Levels of the one-dimensional well e^(−x²) cos(x), from integrals of the potential

On the whole line, H = −d²/dx² − g v(x), with v = e^(−x²) cos(x). Write its levels as −κ², with κ₁ > κ₂ > …. Bound κ₁ for g = 0.6, 2, 4.4, 8, 15 and 40, using only integrals of v and its derivatives. Relative errors are in brackets.

Bounds are rounded outwards (lower ones down, upper ones up). Percentages come from the printed numbers.

The Faddeev–Zakharov trace identities say that Σκ = I₁ + m₀, Σκ³ = I₃ − 3m₂, Σκ⁵ = I₅ + 5m₄ and Σκ⁷ = I₇ − 7m₆. The I are the Korteweg–de Vries integrals below, and mₙ = −∫₀^∞ kⁿ ln|t(k)| dk/π, where t is the transmission amplitude. Since |t| ≤ 1, the mₙ are moments of a positive measure, and dropping them gives bounds that alternate in direction.

Here v′ = −(sin(x) + 2x cos(x))e^(−x²) and v″ = (4x² − 3) cos(x)e^(−x²) + 4x sin(x)e^(−x²). Over the whole line, and enclosed in interval arithmetic,
∫v ≈ 1.3803884
∫v² ≈ 1.006744
∫v³ ≈ 0.8269758
∫v⁴ ≈ 0.7181853
∫v′² ≈ 1.6334009
∫vv′² ≈ 0.8651526
∫v″² ≈ 7.406831

I₁ = (1/4)∫gv ≈ 0.3450971g
I₃ = (3/16)∫g²v² ≈ 0.1887645g²
I₅ = (5/32)∫(g³v³ − g²v′²/2) ≈ 0.1292150g³ − 0.1276094g²
I₇ = (35/256)∫(g⁴v⁴ − 2g³vv′² + g²v″²/5) ≈ 0.09818940g⁴ − 0.2365652g³ + 0.2025305g²

For g ≤ 4.4 there is exactly one level: I₁ > 0 requires one, a wall at x = 0 removes at most one, and a validated node count finds none on either side of it. So κ₁ lies above I₁ and I₅^(1/5) (if I₅ > 0), and below I₃^(1/3) and I₇^(1/7). Cauchy–Schwarz does better: m₂² ≤ m₀m₄ raises the lower bound, and m₄² ≤ m₂m₆ lowers the upper one. Errors are measured from the middle of the node count's interval.
- g = 0.6: the four integrals are about 0.207058, 0.0679552, −0.0180289 and 0.0345382. So κ₁ is above 0.207 (40%), and below 0.409 (19%) and 0.619 (80%). Cauchy–Schwarz leaves 0.272 (21%) to 0.374 (8.9%), and node counting gives 0.3435 < κ₁ < 0.3436.
- g = 2: the four integrals are about 0.690194, 0.755058, 0.523282 and 0.488631. So κ₁ is above 0.690 (22%) and 0.878 (1.4%), and below 0.911 (2.3%) and 0.903 (1.4%). Cauchy–Schwarz leaves 0.8828 (0.83%) to 0.8928 (0.29%), and node counting gives 0.89020 < κ₁ < 0.89021.
- g = 4.4: the four integrals are about 1.51843, 3.65448, 8.53653 and 20.5718. So κ₁ is above 1.518 (1.3%) and 1.5355 (0.15%), and below 1.5404 (0.17%) and 1.5404 (0.17%). Cauchy–Schwarz leaves 1.5363 (0.095%) to 1.53793 (0.011%), and node counting gives 1.537761 < κ₁ < 1.537762.

With any number of levels, κ₁³ ≤ I₃, κ₁⁷ ≤ I₇ and κ₁² ≥ I₅/I₃. If κ₁³ has to exceed I₃/2, then κ₁⁵ + (I₃ − κ₁³)^(5/3) ≥ I₅ is stronger.
- g = 8: the four integrals are about 2.76078, 12.0809, 57.9911 and 294.024. So κ₁ is below 2.295 (1.9%) and 2.25230 (0.031%), and above 2.190 (2.7%) and 2.2480 (0.16%). As I₁ exceeds the best upper bound, there are at least two levels. Node counting gives 2.251591 < κ₁ < 2.251592, and numerically κ ≈ 2.252 and 0.8012, whose cubes make up 99% of I₃.
- g = 15: the four integrals are about 5.17646, 42.4720, 407.389 and 4218.00. So κ₁ is below 3.49 (6.3%) and 3.296 (0.35%), and above 3.09 (5.9%) and 3.2826 (0.059%). As I₁ exceeds the best upper bound, there are at least two levels. Node counting gives 3.28454 < κ₁ < 3.28455, and numerically κ ≈ 3.2845 and 1.9097, whose cubes make up 99.8% of I₃.
- g = 40: the four integrals are about 13.8039, 302.023, 8065.58 and 236549. So κ₁ is below 6.71 (17%) and 5.86 (2.3%), and above 5.16 (9.9%). As I₁ exceeds twice the best upper bound, there are at least three levels. Node counting gives 5.725 < κ₁ < 5.726, and numerically κ ≈ 5.726, 4.417, 2.965 and 1.176, whose cubes make up 99.9% of I₃.